A lower bound on the ¹S energy of Bi⁷⁵⁺ from three moments of the distance between electrons

In Bi⁷⁵⁺, N = 8 electrons move around a fixed nucleus of charge Z = 83. In atomic units their nonrelativistic Hamiltonian is H = Σ h_i + Σ 1/r_ij, with h = −½∇² − Z/r and the second sum over the 28 pairs. We bound E, the lowest energy with total spin S = 0, orbital angular momentum L = 0 and even parity, in the continuum and not just in a basis set. H conserves those and the z components of S and L, so we fix them all. States and levels of H always mean those of this sector. Working is shown rounded, but the final bounds have been verified in interval arithmetic from the exact integrals. Bounds on E are rounded outwards, and the windows between them come from the printed numbers. Some other working uses unrounded values, so its last digits may not match, and a number printed as zero may only be small.

Shells and pairs
The levels of h are −Z²/2n², which is −3444.5 for the K shell (1s) and −861.125 for the L shell (2s and 2p). Call everything orthogonal to them external, or X. There h ≥ −Z²/18 = −382.7. The lowest occupation of the shells is K²L⁶, with a one-electron energy of −(7/4)Z² = −12055.75. It has two ¹S terms, from the configurations A = 1s² 2s² 2p⁴ and B = 1s² 2p⁶.

The mean of any function of r₁₂ in a pair state is a combination of the direct and exchange radial integrals F^k and G^k of its k-th Legendre component. For Z = 1 these are:
integral | r₁₂ | 1/r₁₂ | 1/r₁₂²
F⁰(1s,1s) | 35/16 | 5/8 | 2/3
F⁰(1s,2s) | 1007/162 | 17/81 | 0.09007
G⁰(1s,2s) | −896/19683 | 16/729 | 512/10935
F⁰(1s,2p) | 2549/486 | 59/243 | 0.08833
G¹(1s,2p) | −896/2187 | 112/2187 | 256/3645
F⁰(2s,2s) | 2167/256 | 77/512 | 4/105
F⁰(2s,2p) | 2001/256 | 83/512 | 17/420
G¹(2s,2p) | −837/256 | 45/512 | 3/56
F⁰(2p,2p) | 1815/256 | 93/512 | 11/210
F²(2p,2p) | −165/256 | 45/512 | 2/21

They scale as 1/Z, Z and Z². Here are the pair states at Z = 83, with the mean number of pairs that the ¹S terms have in each.
pair | number in A | number in B | integrals | ⟨r₁₂⟩ | ⟨1/r₁₂⟩ | ⟨1/r₁₂²⟩
1s² ¹S | 1 | 1 | F⁰ | 0.02636 | 51.88 | 4593
1s2s ¹S | 1 | 0 | F⁰ + G⁰ | 0.07434 | 19.24 | 943.0
1s2s ³S | 3 | 0 | F⁰ − G⁰ | 0.07544 | 15.60 | 297.9
1s2p ¹P° | 2 | 3 | F⁰ + (1/3)G¹ | 0.06155 | 21.57 | 769.8
1s2p ³P° | 6 | 9 | F⁰ − (1/3)G¹ | 0.06484 | 18.74 | 447.2
2s² ¹S | 1 | 0 | F⁰ | 0.1020 | 12.48 | 262.4
2s2p ¹P° | 2 | 0 | F⁰ + (1/3)G¹ | 0.08104 | 15.89 | 401.9
2s2p ³P° | 6 | 0 | F⁰ − (1/3)G¹ | 0.1073 | 11.02 | 155.8
2p² ¹S | 4/3 | 1 | F⁰ + (2/5)F² | 0.08231 | 17.99 | 623.3
2p² ³P | 3 | 9 | F⁰ − (1/5)F² | 0.08697 | 13.62 | 229.6
2p² ¹D | 5/3 | 5 | F⁰ + (1/25)F² | 0.08511 | 15.37 | 387.1
The pairs 2s² ¹S and 2p² ¹S have the same symmetry. The element between them, −G¹(2s,2p)/√3, is 0.02274 for r₁₂, −4.212 for 1/r₁₂ and −213.1 for 1/r₁₂². That is all that connects A and B.

The upper bound
Summed over the pairs, the repulsion is 51.88 + 19.24 + 3·15.60 + 2·21.57 + 6·18.74 + 12.48 + 2·15.89 + 6·11.02 + (4/3)·17.99 + 3·13.62 + (5/3)·15.37 = 474.3 in A, likewise 502.6 in B, and −4.2 between them. The lower eigenvalue of that matrix is 473.7, so the hydrogenic state has the energy −11582.0. With Z − q in place of Z in its orbitals, it has −(7/4)(Z² − q²) + 5.707(Z − q). That is least at q = 1.63, and gives E ≤ −11586.7. Hydrogenic orbitals with the separate charges 82.6 for 1s, 81 for 2s and 79.7 for 2p, made orthogonal in order of n, give E ≤ −11588.7 from A alone.

A first lower bound
Bazley's inequality says that 1/r₁₂ ≥ Π(Π r₁₂ Π)⁻¹Π for any projector Π on pair states. For each pair we may choose Π according to where the other electrons are, since that commutes with everything that acts on the pair. Take Π to project on the KK, KL or LL pair states, whichever makes the number of K electrons 2. The resulting Hamiltonian conserves the occupation of the shells. With two K electrons, each pair within the K and L shells keeps a repulsion of 1/⟨r₁₂⟩. The exception is 2s² ¹S with 2p² ¹S, whose 2 × 2 matrix has to be inverted. That gives them 10.45 and 12.95, with −2.887 between them. All other pairs keep nothing.

In K²L⁶ the repulsion kept is 37.94 + 13.45 + 3·13.26 + 2·16.25 + 6·15.42 + 10.45 + 2·12.34 + 6·9.319 + (4/3)·12.95 + 3·11.50 + (5/3)·11.75 = 378.6 in A, likewise 400.7 in B, and −2.9 between them. The lower eigenvalue of that matrix is 378.2, which gives an energy of −11677.5. In K²L⁵X, the K and L electrons must have spin 1/2. Of such terms, 1s² 2s² 2p³ ²D° keeps the least repulsion, 37.94 + 13.45 + 3·13.26 + (3/2)·16.25 + (9/2)·15.42 + 10.45 + (3/2)·12.34 + (9/2)·9.319 + (3/2)·11.50 + (3/2)·11.75 = 290.7. In the same way, each other occupation that occurs in the sector has a floor under its energy.
occupation | one-electron energy ≥ | lowest term | repulsion kept | floor
K²L⁵X | −11577.3 | 1s² 2s² 2p³ ²D° | 290.7 | −11286.6
K²L⁴X² | −11098.9 | 1s² 2s² 2p² with 1s² 2p⁴ ³P | 215.8 | −10883.2
KL⁷ | −9472.4 | – | 0 | −9472.4
KL⁶X | −8994.0 | – | 0 | −8994.0
KL⁵X² | −8515.6 | – | 0 | −8515.6
L⁸ | −6889.0 | – | 0 | −6889.0
L⁷X | −6410.6 | – | 0 | −6410.6
L⁶X² | −5932.2 | – | 0 | −5932.2
Of the remaining occupations that symmetry doesn't rule out, K²L³X³ has the lowest floor, −10467.9.
Every floor is higher, so E ≥ −11677.6.

Spending the spare energy
The other occupations have energy to spare, and we can trade it for more repulsion in the lowest one. Write V = 1/r₁₂, W = Π(Π r₁₂ Π)⁻¹Π and Q = 1 − Π. Bazley's inequality loses Δ = ΠVΠ − W. For any operator Y, expanding (1 − r₁₂Y)†V(1 − r₁₂Y) ≥ 0 gives V ≥ Y + Y† − Y†r₁₂Y. With Y = (1 − τ)W + τVΠ, that is V ≥ ΠVΠ − (1 − τ)²Δ + τ(QVΠ + ΠVQ). The last term takes the pair out of Π, and we remove it by completing a square with any κ > 0:
V ≥ ΠVΠ − (1 − τ)²Δ − τ²σ²/κ − κQ, where σ² = ΠV²Π − (ΠVΠ)².
The best τ is Δκ/(Δκ + σ²), which recovers τΔ. In return, a pair that is outside Π now attracts with strength κ. We use this only where the other electrons' shells are those of K²L⁶ less a pair in Π, with its own κ and τ for KK, KL and LL pairs, and keep Bazley's inequality elsewhere.

For example, 1s2p ³P° has Δ = 18.74 − 1/0.06484 = 3.31 and σ² = 447.2 − 18.74² = 96.2. For small κ a class of pairs recovers about κΔ²/σ². Summed over the pairs:
pairs | Δ | σ² | Δ²/σ² in A
KK | 13.9 | 1902 | 0.10
KL | 43.3 in A, 45.8 in B | 1923 in A, 1779 in B | 0.98
LL | 38.5 in A, 42.2 in B, −1.32 between | 1354 in A, 1434 in B, −84.7 between | 1.1

Each other occupation pays for every pair whose removal leaves the same shells as removing a pair from K²L⁶. Its spare energy, the height of its floor above −11677.5, has to cover both that payment and the gain in the bound.
occupation | spare energy | payment
K²L⁵X | 390.9 | 2κ_KL + 5κ_LL
K²L⁴X² | 794.4 | κ_LL
KL⁷ | 2205 | 7κ_KK + 21κ_KL
KL⁶X | 2684 | κ_KK + 6κ_KL
KL⁵X² | 3162 | κ_KL
L⁸ | 4789 | 28κ_KK
L⁷X | 5267 | 7κ_KK
L⁶X² | 5745 | κ_KK

The occupation with the least to spare for each payment is K²L⁵X. A unit of its spare energy buys at first 0.98/2 = 0.49 from KL pairs or 1.1/5 = 0.22 from LL pairs. It pays nothing for KK pairs, so only the other occupations limit κ_KK. We optimize the prices in several forms, to two digits, and note which occupation has the least left over.
form | κ_KK | κ_KL | κ_LL | least left over | gain
all equal | 48 | 48 | 48 | K²L⁵X | 48.3
only KK pairs | 170 | 0 | 0 | L⁸ | 7.7
only KK and KL pairs | 76 | 78 | 0 | KL⁷ | 32.6
only KK and LL pairs | 160 | 0 | 71 | K²L⁵X | 33.1
all free | 120 | 61 | 43 | K²L⁵X | 52.7

The proof
KK pairs: σ²/κ is 1902/120 = 15.8, so take τ = 0.47 ≈ 13.9/(13.9 + 15.8). The loss is 0.53²·13.9 + 0.47²·15.8 = 7.41.
KL pairs: σ²/κ is 1923/61 = 31.5, so take τ = 0.58 ≈ 43.3/(43.3 + 31.5). The loss is 0.42²·43.3 + 0.58²·31.5 = 18.2 in A, 17.9 in B.
LL pairs: σ²/κ is 1354/43 = 31.5, so take τ = 0.55 ≈ 38.5/(38.5 + 31.5). The loss is 0.45²·38.5 + 0.55²·31.5 = 17.3 in A, 18.6 in B, −0.864 between.
So K²L⁶ keeps a repulsion of 431.3 in A, 458.7 in B and −3.3 between them, with the lower eigenvalue 430.9, for an energy of −11624.8. After paying, the lowest other floors are −11286.6 − 2·61 − 5·43 = −11623.6 for K²L⁵X, −9472.4 − 7·120 − 21·61 = −11593.4 for KL⁷ and −10883.2 − 43 = −10926.2 for K²L⁴X².

Result
−11624.9 ≤ E ≤ −11588.7. The window of 36.2 is 7.6% of the hydrogenic state's repulsion, where Bazley's inequality alone left 88.9.